Cutting planes from counting electrons and coupling spins: 7 electrons in 6 orbitals of the ketenyl radical

The ketenyl radical (C₂HO, SMILES [CH]=C=O, with its heavy atoms numbered from the left). It lies along z. Bond lengths in Å: C1–C2 1.25; C2–O 1.18. We keep 7 electrons in 6 localized ROHF/cc-pVDZ orbitals of the doublet, and freeze the other 14. Filled in the mean field: 1 = πy(C2–O), 2 = px(O), 3 = πx(C1–C2). Half filled: 4 = py(C1) + py(C2) − py(O). Empty: 5 = πx*(C1–C2–O), 6 = πy*(C1–C2–O).

H = Σ h_pq E_pq + ½ Σ (pq|rs)(E_pq E_rs − δ_qr E_ps), where E_pq = a_p†a_q + b_p†b_q, and a and b annihilate up and down electrons. Our bounds are for this finite model, defined by these rounded integrals, with h_pq = h_qp, (pq|rs) = (qp|rs) = (rs|pq) and all others zero. Repulsion integrals under 6 were replaced by their mean field. All energies are in millihartree.
h11 = −3224, h22 = −3246, h33 = −2516, h44 = −2490, h55 = −2449, h66 = −2498, h14 = 154, h16 = −78, h23 = −151, h25 = −156, h35 = 259, h46 = 304
(11|11) = 587, (11|22) = 576, (11|33) = 306, (11|44) = 339, (11|55) = 415, (11|66) = 461, (22|22) = 702, (22|33) = 278, (22|44) = 309, (22|55) = 415, (22|66) = 420, (33|33) = 492, (33|44) = 429, (33|55) = 453, (33|66) = 412, (44|44) = 460, (44|55) = 405, (44|66) = 422, (55|55) = 507, (55|66) = 468, (66|66) = 507
(12|12) = 26, (14|14) = 73, (15|15) = 9, (16|16) = 102, (23|23) = 12, (24|24) = 6, (25|25) = 81, (26|26) = 9, (34|34) = 19, (35|35) = 115, (36|36) = 11, (45|45) = 10, (46|46) = 105, (56|56) = 19
(11|14) = −93, (11|16) = 49, (11|23) = 20, (11|25) = 71, (11|35) = −83, (11|46) = −117, (22|14) = −116, (22|16) = 85, (22|23) = 13, (22|25) = 130, (22|35) = −83, (22|46) = −117, (33|14) = 61, (33|16) = −48, (33|25) = −62, (33|35) = 29, (33|46) = 46, (44|14) = 43, (44|16) = −12, (44|23) = −7, (44|25) = −25, (44|35) = 37, (44|46) = 56, (55|14) = 20, (55|16) = −42, (55|23) = 20, (55|25) = −32, (55|35) = −46, (55|46) = −21, (66|14) = 12, (66|16) = −42, (66|23) = 18, (66|25) = −14, (66|35) = −48, (66|46) = −39
(12|24) = −11, (12|26) = 10, (12|45) = −6, (12|56) = 11, (13|34) = 7, (13|56) = 8, (14|16) = −68, (14|25) = −60, (14|35) = 18, (14|46) = 48, (15|26) = 8, (15|36) = 6, (16|23) = −17, (16|25) = 67, (16|35) = 30, (23|25) = −10, (23|35) = −33, (23|46) = −20, (24|26) = −6, (25|46) = −35, (34|45) = 7, (34|56) = 12, (35|46) = 82, (36|45) = 9

How far can a lower bound on the energy E of the lowest doublet be raised by linear inequalities that can be derived by hand, with no new matrix conditions? The variational 2-RDM (two-electron reduced density matrix) lower bound, or bootstrap, is a semidefinite program. Its unknowns are the one- and two-body moments (expectation values), and it minimizes ⟨H⟩ under conditions that the true state meets. The moments that it finds, the minimizer, need not be those of any state. They can be taken real, and averaged over spin rotations and the changes of orbitals' signs that leave H unchanged. For an open shell, averaging over rotations makes the program smaller but the bound weaker. We start with the sum rules ⟨N⟩ = 7, ⟨E_pq N⟩ = 7⟨E_pq⟩ and ⟨S²⟩ = ¾, and with ⟨O†O⟩ ≥ 0 for every O that removes two electrons (the P condition), adds two (Q) or moves one (G). At each step we try several further conditions, and keep the cheapest that gains at least two thirds as much as the best.

For orbital 1, say, α1 = a1†a1, β1 = b1†b1, α1′ = 1 − α1, n1 = E11, m1 = 2 − n1, q1 = n1 − 1, S1 is its spin, and z1, s1 and d1 project on zero, single and double occupation. A configuration lists the number of electrons in each orbital. The upper bound comes from a truncated configuration-interaction (CI) trial state, here multireference CISD (up to two electrons moved from 222100 or 122200), at −12128.846. Its main configurations, with their weights rounded down, are 222100 92.1%, 122200 1.6%, 220120 1.0%, 122101 0.88%, 112210 0.82%, 221011 0.78%. We build several such states with the help of full CI, which is affordable here, and pick one with a small error. Full CI also guides the search, by showing how much is left to gain. Numbers are computed in floating point unless they are called proved. Proved bounds are rounded outwards. Unproved energies and gains can be off by 1 in their last digit, as we round them so that they add up. Working uses the printed numbers, an expectation value given without working uses the unrounded moments, and a 0 may be a small number rounded.

Step 1. P, Q and G give −12161.605, which leaves a gap of 32.759. We show a few of the moments, rounded, in units of 10⁻³. We mostly pick ones that differ a lot from the trial state's, or that a test below depends on.
moment | meaning | trial state | minimizer
d5 | πx*(C1–C2–O) doubly occupied | 13 | 27
q4 | excess electrons in orbital 4 | 23 | 422
s4 | orbital 4 singly occupied | 957 | 560
m1n6 | holes in πy(C2–O) times electrons in πy*(C1–C2–O) | 49 | 83
m3n5 | holes in πx(C1–C2) times electrons in πx*(C1–C2–O) | 57 | 114
S2·S5 | spin correlation of px(O) and πx*(C1–C2–O) | −12 | −20
E32 | an electron from px(O) to πx(C1–C2) | 7 | 176
Against the trial state, the minimizer changes the terms of H that move no electrons by +80.95. Among the others, it saves most on moving an electron from px(O) to πx(C1–C2) (−38.03), then an electron from orbital 4 to πy*(C1–C2–O) (−17.56), then a pair from orbital 4 to πy*(C1–C2–O) (−17.35).

To find the numbered tests, we scan thousands of simple inequalities at the minimizer, and pick a few that it breaks, favouring short ones with a large estimated gain.

(1) The spin of πx*(C1–C2–O) can't pair fully with px(O) and πx(C1–C2) at once. They have spin j ≤ 1, and its product with a spin ½ is at least −(j + 1)/2. So S5·(S2 + S3) ≥ −s5.
⟨s5 + S2·S5 + S3·S5⟩ = 14 + (−20) + (−14) = −20, which is impossible. The trial state gives 8.8. Mixing in 20/28.8 ≈ 69% of the trial state would repair it, so alone it can close at most that much of the gap.

(2) X = α4 + α6 − α1′ takes integer values, so X(X − 1) ≥ 0.
⟨½X(X − 1)⟩ = ⟨α1′ − α1′α4 − α1′α6 + α4α6⟩ = 30 − 21 − 24 + 1 = −14, which is impossible. The trial state gives 0.3.

(3) X = m2 + m3 − n5, or 4 less the electrons in px(O), πx(C1–C2) and πx*(C1–C2–O), takes integer values, so X² ≥ X.
⟨X⟩ = ⟨m2 + m3 − n5⟩ = 154 + 352 − 69 = 437
⟨X²⟩ = ⟨m2 + m3 + n5 + 2 z2 + 2 z3 + 2 d5 + 2 m2m3 − 2 m2n5 − 2 m3n5⟩ = 154 + 352 + 69 + 2(10) + 2(17) + 2(27) + 2(32) − 2(75) − 2(114) = 369
⟨½X(X − 1)⟩ = ½(369) − ½(437) = −34, which is impossible. The trial state gives 0.3.

A condition's cost is its number of Lagrange multipliers: one for an equation or inequality, and r(r + 1)/2 for each spin block with r rows, which makes 2034 for P, Q and G. Its gain is the rise in the bound when we add it and solve again.
condition | cost | gain
(1) alone | 1 | 1.134
(2) alone | 1 | 4.097
(3) alone | 1 | 2.217
(2) for every choice of orbitals | 20 | 5.530
(3) for every choice of orbitals | 20 | 2.217
(1) for every choice of orbitals | 60 | 1.788
We keep (2) alone, and the gap falls to 28.662.

Step 2.
moment | meaning | trial state | minimizer
d5 | πx*(C1–C2–O) doubly occupied | 13 | 26
q4 | excess electrons in orbital 4 | 23 | 403
s4 | orbital 4 singly occupied | 957 | 580
S2·S5 | spin correlation of px(O) and πx*(C1–C2–O) | −12 | −20
E32 | an electron from px(O) to πx(C1–C2) | 7 | 167

(4) While πx*(C1–C2–O) holds one electron, the other orbitals have spin 0 or 1, to make ½ in all. Then S5·S = ½(S² + S5² − (S − S5)²) is ¾ or −¼. So S5·S ≥ −¼ s5.
⟨S5·S⟩ = ⟨¾ s5 + S1·S5 + S2·S5 + S3·S5 + S4·S5 + S5·S6⟩ = ¾(15) + 5 + (−20) + (−17) + 7 + (−7) = −20.75
⟨¼ s5 + S5·S⟩ = ¼(15) + (−20.75) = −17, which is impossible. The trial state gives 6.3. So alone it can close at most 17/23.3 ≈ 73% of the gap.

(5) W = 3 S2·S5 + S3·S5 vanishes unless πx*(C1–C2–O) has an unpaired electron. If only orbital 2 has one too, W ≥ −9/4, and if only 3 has, W ≥ −¾. If both have, W is 1 in the quartet and −1 ± ½√7 in the doublets. So, rounding down, W ≥ −(19/8) s5.
⟨(19/8) s5 + 3 S2·S5 + S3·S5⟩ = (19/8)(15) + 3(−20) + (−17) ≈ −41, which is impossible. The trial state gives 25.8. So alone it can close at most 41/66.8 ≈ 61% of the gap.

(6) The spin of πx*(C1–C2–O) can't pair fully with px(O), πx(C1–C2) and πy*(C1–C2–O) at once. They have spin j ≤ 3/2. So S5·(S2 + S3 + S6) ≥ −(5/4) s5.
⟨(5/4) s5 + S2·S5 + S3·S5 + S5·S6⟩ = (5/4)(15) + (−20) + (−17) + (−7) = −25.25, which is impossible. The trial state gives 13.4. So alone it can close at most 25.25/38.65 ≈ 65% of the gap.

A triangle inequality says that the probabilities of an occupation pattern on three spin orbitals and of its opposite have a nonnegative sum.
condition | cost | gain
(4) alone | 1 | 0.880
(5) alone | 1 | 1.406
(6) alone | 1 | 1.601
(3) alone | 1 | 0.000
(4) for every choice of orbitals | 6 | 0.880
(3) for every choice of orbitals | 20 | 0.001
(5) for every choice of orbitals | 120 | 1.410
all triangle inequalities | 440 | 1.991
The last addition has cut the gain of (3) from 2.217 to 0.000. We keep (6) alone, and the gap falls to 27.061.

Step 3. The unit is now 10⁻⁴.
moment | meaning | trial state | minimizer
d5 | πx*(C1–C2–O) doubly occupied | 131 | 204
q4 | excess electrons in orbital 4 | 229 | 3952
s4 | orbital 4 singly occupied | 9573 | 5874
S3·S6 | spin correlation of πx(C1–C2) and πy*(C1–C2–O) | 14 | 123
E32 | an electron from px(O) to πx(C1–C2) | 75 | 1661

(7) Let T = S4 + S6, the spin of orbital 4 and πy*(C1–C2–O), and R = S − T. They must couple to spin ½, so T·S = ½(S² + T² − R²) is 0 if T² = 0, and otherwise has these ranges: T² = ¾, −¼ to ¾; T² = 2, −½ to 1. So T² − T·S ≥ 0.
⟨T·R⟩ = ⟨S1·S4 + S2·S4 + S3·S4 + S4·S5 + S1·S6 + S2·S6 + S3·S6 + S5·S6⟩ = 54 + 8 + 24 + 43 + (−67) + 61 + 123 + (−18) = 228
With T·S = T² + T·R, ⟨T² − T·S⟩ = ⟨−T·R⟩ = −228, which is impossible. The trial state gives 55. So alone it can close at most 228/283 ≈ 81% of the gap.

(8) W = 3 S2·S5 + 2 S3·S5 vanishes unless πx*(C1–C2–O) has an unpaired electron. If only orbital 2 has one too, W ≥ −9/4, and if only 3 has, W ≥ −3/2. If both have, W is 5/4 in the quartet and −5/4 ± ½√7 in the doublets. So, rounding down, W ≥ −(21/8) s5.
⟨(21/8) s5 + 3 S2·S5 + 2 S3·S5⟩ = (21/8)(265) + 3(−195) + 2(−120) ≈ −129, which is impossible. The trial state gives 242. So alone it can close at most 129/371 ≈ 35% of the gap.

(9) The spin of πx(C1–C2) can couple to πy*(C1–C2–O) only while that holds one electron, and S3·S6 is −¾ in a singlet and ¼ in a triplet. So S3·S6 ≤ ¼ s6.
⟨¼ s6 − S3·S6⟩ = ¼(261) − 123 ≈ −58, which is impossible. The trial state gives 62. So alone it can close at most 58/120 ≈ 48% of the gap.

condition | cost | gain
(7) alone | 1 | 0.567
(8) alone | 1 | 0.216
(9) alone | 1 | 0.110
(7) for every choice of orbitals | 15 | 0.573
(9) for every choice of orbitals | 30 | 0.110
(8) for every choice of orbitals | 120 | 0.224
(5) for every choice of orbitals | 120 | 0.093
all triangle inequalities | 440 | 0.969
We keep all triangle inequalities, and the gap falls to 26.092.

Step 4. The unit is now 10⁻³.
moment | meaning | trial state | minimizer
d6 | πy*(C1–C2–O) doubly occupied | 6 | 23
q4 | excess electrons in orbital 4 | 23 | 371
s4 | orbital 4 singly occupied | 957 | 611
m3q4 | holes in πx(C1–C2) times excess electrons in orbital 4 | −5 | 266
E32 | an electron from px(O) to πx(C1–C2) | 7 | 154
Against the trial state, the minimizer changes the terms of H that move no electrons by +66.62. Among the others, it saves most on moving an electron from px(O) to πx(C1–C2) (−33.14), then two electrons from πx(C1–C2) and orbital 4 to πx*(C1–C2–O) and πy*(C1–C2–O) (−13.57), then a pair from orbital 4 to πy*(C1–C2–O) (−13.20).

(10) W = 5 S4·S6 − 3 S3·S6 vanishes unless πy*(C1–C2–O) has an unpaired electron. If only orbital 4 has one too, W ≥ −15/4, and if only 3 has, W ≥ −¾. If both have, W is ½ in the quartet and −4 or 3 in the doublets. So W ≥ −4 s6.
⟨4 s6 + 5 S4·S6 − 3 S3·S6⟩ = 4(28) + 5(−21) − 3(13) = −32, which is impossible. The trial state gives 82. So alone it can close at most 32/114 ≈ 28% of the gap.

(11) X = α4 + β5 + α6 − β2′ − β3′ − β6 takes integer values, so X(X − 1) ≥ 0.
⟨½X(X − 1)⟩ = ⟨β2′ + β3′ + β6 + β2′β3′ − β2′α4 − β2′β5 − β2′α6 + β2′β6 − β3′α4 − β3′β5 − β3′α6 + β3′β6 + α4β5 + α4α6 − α4β6 + β5α6 − β5β6 − α6β6⟩ = 70 + 158 + 37 + 16 − 65 − 23 − 15 + 10 − 145 − 29 − 20 + 12 + 20 + 10 − 24 + 22 − 18 − 23 = −7, which is impossible. The trial state gives 11.7. So alone it can close at most 7/18.7 ≈ 37% of the gap.

condition | cost | gain
(10) alone | 1 | 0.284
(11) alone | 1 | 0.166
(7) alone | 1 | 0.274
(10) and (11) | 2 | 0.304
(7) for every choice of orbitals | 15 | 0.275
(10) for every choice of orbitals | 120 | 0.291
We keep (10) alone, and the gap falls to 25.808.

One more scan finds no promising inequality that differs much from the earlier tests, so we stop.

Erdahl's T1 condition is ⟨O†O + OO†⟩ ≥ 0 for any sum O of products of three annihilators. The three-body terms cancel. T2 is like T1, but for products of a creator followed by two annihilators. T2′ extends T2 by letting each of its two squares add its own single annihilators, on any of the same orbitals, to O.
These four additions cost 443, and close 21% of the gap. Leaving out each addition in turn would lose 0.000, 0.465, 1.132 and 0.284. So (2) could now be dropped. For comparison, P, Q and G would leave 17.391 with all of T1 at a cost of 2695, or 5.231 with all of T2′ at a cost of 30201. On top of all of T2′, our inequalities would still gain 0.018, so it doesn't imply them all.

For the member of the multiplet with Sz = S, which S₊ annihilates, instead of the average over rotations, P, Q and G alone would cost 5772 and leave an energy gap of 16.470.

For the conditions that we kept, the Lagrange multipliers write H as a constant plus terms with nonnegative expectation values (a sum-of-squares certificate, too long to print). Rounding them and the trial state, checking in exact arithmetic and rounding the result outwards proves −12154.655 ≤ E ≤ −12128.846.
Evaluating the certificate in the trial state shows where the remaining gap is, rounded so as to add up: 1.537 in P, 4.434 in Q, 17.775 in G, 0.048 in (2), 0.778 in (6), 0.225 in all triangle inequalities and 1.011 in (10). Full CI gives −12132.667, so 3.821 of the gap is the trial state's own error.